Frustrating spins 3/2 and 5/2 on a centred triangle

Site 1 has spin s = 3/2; sites 2, 3, 4 have spin s = 5/2. H = Σ J Sᵢ·Sⱼ over 6 bonds:
J = 3 on 1–2, 1–4
J = 1 on 2–3, 3–4
J = x on 1–3, 2–4
As x rises from 0, bound the first point x* at which the ground state's total spin changes.

Bounds are rounded outwards (lower ones down, upper ones up), and the intercepts and slopes of the states' lines are rounded up. Percentages come from the printed bounds.

Write H = A + xB. For x ≤ 0, Lieb–Mattis applies to the sublattices {1,3} and {2,4}, of spins 3/2 + 5/2 = 4 and 2×5/2 = 5, so S = 1. Let E be the lowest energy with S = 1, and F that of the other 9 sectors. Certified diagonalization (<0.1 s) gives, at x = 0:
S | multiplets | energy ≥ | slope ⟨B⟩ ≤
0 | 4 | −35.001 | 5.001
1 | 12 | −42.001 | 10.001
2 | 17 | −39.521 | 9.661
3 | 19 | −35.775 | 9.123
4 | 18 | −30.720 | 8.337
The 5 sectors left out have energy ≥ −24.276.

Split B into solvable pieces:
  S₁·S₃ ≥ −(3/2)×(5/2 + 1) = −5.25
  S₂·S₄ ≥ −(5/2)×(5/2 + 1) = −8.75
So B ≥ −5.25 − 8.75 = −14. By Weyl, F ≥ −39.521 − 14x while E's state at x = 0 gives E ≤ −41.999 + 10.001x, so x* ≥ 2.478/24.001 ≥ 0.103.

E and F are concave, so they lie above their chords and below their states' lines ⟨A⟩ + x⟨B⟩. The spin holds while one of E's lines is under F's chords, and has changed once one of F's lines is under E's chords. A coarse scan first finds the spin changed at x = 1.5, so start there.
x = 1.5: E ≥ −27.001 with line −41.999 + 10.001x, and F ≥ −27.501 (S = 0) with line −34.999 + 5.001x.
  −41.999 + 10.001x minus F's chord is −2.478 at 0 and 0.5035 at 1.5, so x* ≥ 1.5×2.478/2.9815 ≥ 1.24.
  −34.999 + 5.001x minus E's chord is 7.002 at 0 and −0.4965 at 1.5, so x* ≤ 1.5×7.002/7.4985 ≤ 1.4007.
x = 1.3: E ≥ −29.001 with line −41.999 + 10.001x, and F ≥ −28.501 (S = 0) with line −34.999 + 5.001x.
  [0, 1.3] is safe: at worst, at 1.3, −28.997 < −28.501.
  −41.999 + 10.001x minus F's chord is −0.4967 at 1.3 and 0.5035 at 1.5, so x* ≥ 1.3 + 0.2×0.4967/1.0002 ≥ 1.3993.

So 1.3993 ≤ x* ≤ 1.4007. The width is 0.10% of the lower end, and Weyl's bound reached 7.4% of that end. To first order in x, S = 0 would cross at (−35.001 + 42.001)/(10.001 − 5.001) ≈ 1.40. Classical spins start to cant near 1.40. Further diagonalization finds a ground state with S = 0 at x = 1.41 and 1.5; S = 2 at x = 2; S = 1 at x = 3, 5 and 10.